Three strictly correlated electrons in a nanocrystal of 12 cubes

In continuous space, the density ρ is constant on unit cubes, listed with their lowest corners: A (0,2,0) 0.2, B (1,2,0) 0.25, C (0,1,1) 0.35, D (0,2,1) 0.15, E (1,2,1) 0.2, F (0,0,2) 0.55, G (1,0,2) 0.55, H (0,1,2) 0.3, J (0,2,2) 0.15, K (1,2,2) 0.15, L (0,3,2) 0.05, M (1,3,2) 0.1. Pairs at distance d repel with w = 1/d. V is the least mean repulsion of any plan, a joint distribution of the 3 positions with density ρ.

Bounds on V are rounded outwards (lower ones down, upper ones up). Gaps come from the printed numbers.

With ∫rρ = (2.75, 4.8, 5.9) and ∫r²ρ = 27.70, the mean d² of a pair is at most (27.70 − 65.41/3) ≈ 5.90, which would need a fixed centre of mass. As w is falling and convex in d², V ≥ 1.235.

A plan on cell centres becomes a continuous one, with the same distances, when all particles slide together across their cells. This one gives V ≤ 1.535:
probability | cells | d² | repulsion, rounded
0.1 | AFK | 8, 5, 5 | 0.354 + 0.447 + 0.447 = 1.248
0.1 | AGH | 9, 5, 2 | 0.333 + 0.447 + 0.707 = 1.487
0.15 | BFJ | 9, 5, 4 | 0.333 + 0.447 + 0.500 = 1.280
0.1 | BGH | 8, 6, 2 | 0.354 + 0.408 + 0.707 = 1.469
0.15 | CEF | 2, 2, 6 | 0.707 + 0.707 + 0.408 = 1.822
0.05 | CFK | 2, 3, 5 | 0.707 + 0.577 + 0.447 = 1.731
0.05 | CGL | 3, 5, 10 | 0.577 + 0.447 + 0.316 = 1.340
0.1 | CGM | 3, 6, 9 | 0.577 + 0.408 + 0.333 = 1.318
0.1 | DFG | 5, 6, 1 | 0.447 + 0.408 + 1.000 = 1.855
0.05 | DGH | 6, 2, 2 | 0.408 + 0.707 + 0.707 = 1.822
0.05 | EGH | 5, 3, 2 | 0.447 + 0.577 + 0.707 = 1.731

For a lower bound, take any plan and round each coordinate up or down at random, independently and without bias, to a mesh of spacing h. That adds a variance of h²/6 on average, so if w″ ≤ κ the repulsion rises by at most κh²/6 for each pair and axis, or 3κh²/2 in all. Lowering 1/d to (3c² − d²)/(2c³) for d < c makes κ = 2/c³. Whatever the plan, each cell's weight goes equally to its corners, giving node occupations m. So for any potential u on the nodes, the rounded plan costs at least the mesh bound, Σmu + min(repulsion − Σu), minimized over all their configurations. For h = 1 and c = 2.5, with an optimal u rounded:
y = 2, z = 0, x = 0, 1, 2: m = 0.025, 0.05625, 0.03125; u = 0.126, 0.166, 0.09
y = 3, z = 0, x = 0, 1, 2: m = 0.025, 0.05625, 0.03125; u = 0.042, 0.073, 0.032
y = 1, z = 1, x = 0, 1: m = 0.04375, 0.04375; u = 0.288, 0.357
y = 2, z = 1, x = 0, 1, 2: m = 0.0875, 0.14375, 0.05625; u = 0.312, 0.368, 0.264
y = 3, z = 1, x = 0, 1, 2: m = 0.04375, 0.1, 0.05625; u = 0.178, 0.232, 0.143
y = 0, z = 2, x = 0, 1, 2: m = 0.06875, 0.1375, 0.06875; u = 0.236, 0.288, 0.196
y = 1, z = 2, x = 0, 1, 2: m = 0.15, 0.21875, 0.06875; u = 0.389, 0.456, 0.337
y = 2, z = 2, x = 0, 1, 2: m = 0.11875, 0.1625, 0.04375; u = 0.399, 0.475, 0.339
y = 3, z = 2, x = 0, 1, 2: m = 0.04375, 0.1, 0.05625; u = 0.26, 0.319, 0.212
y = 4, z = 2, x = 0, 1, 2: m = 0.00625, 0.01875, 0.0125; u = 0.029, 0.064, 0.025
y = 0, z = 3, x = 0, 1, 2: m = 0.06875, 0.1375, 0.06875; u = 0.175, 0.227, 0.144
y = 1, z = 3, x = 0, 1, 2: m = 0.10625, 0.175, 0.06875; u = 0.321, 0.379, 0.268
y = 2, z = 3, x = 0, 1, 2: m = 0.05625, 0.075, 0.01875; u = 0.32, 0.381, 0.278
y = 3, z = 3, x = 0, 1, 2: m = 0.025, 0.05625, 0.03125; u = 0.191, 0.24, 0.151
y = 4, z = 3, x = 0, 1, 2: m = 0.00625, 0.01875, 0.0125; u = 0, 0.029, 0
Rounded down, Σmu is 0.8779 and the minimum is 0.2906, with particles at (1, 1, 2), (1, 1, 2) and (1, 4, 2).

Finer meshes, with upper bounds from sliding plans across cells of side h (the best of which stands for V in gap/V), give
h | nodes | c | mesh bound | 3κh²/2, rounded up | V ≥ | V ≤ | gap/V | time
1 | 44 | 2.5 | 1.168 | 0.192 | 0.976 | 1.535 | 41% | 0.04 s
1/2 | 201 | 2.1 | 1.284 | 0.081 | 1.203 | 1.389 | 14% | 0.8 s
1/3 | 544 | 2 | 1.310 | 0.042 | 1.268 | 1.367 | 7.2% | 15 s

Averages over the finest plan (uncertified):
one electron in | the others' centre | nearest neighbour
A, around (0.5, 2.5, 0.5) | (1.0, 1.3, 2.4) | 2.3
B, around (1.5, 2.5, 0.5) | (0.7, 1.2, 2.4) | 2.3
C, around (0.5, 1.5, 1.5) | (1.2, 1.8, 2.4) | 1.8
D, around (0.5, 2.5, 1.5) | (1.1, 0.8, 2.4) | 2.1
E, around (1.5, 2.5, 1.5) | (0.7, 0.9, 2.3) | 2.0
F, around (0.5, 0.5, 2.5) | (1.0, 2.2, 1.7) | 1.9
G, around (1.5, 0.5, 2.5) | (0.7, 2.0, 1.7) | 1.8
H, around (0.5, 1.5, 2.5) | (1.2, 1.5, 1.6) | 1.8
J, around (0.5, 2.5, 2.5) | (1.1, 1.4, 1.5) | 2.0
K, around (1.5, 2.5, 2.5) | (0.5, 1.3, 1.7) | 2.0
L, around (0.5, 3.5, 2.5) | (0.9, 1.1, 2.0) | 2.4
M, around (1.5, 3.5, 2.5) | (0.7, 1.1, 2.1) | 2.4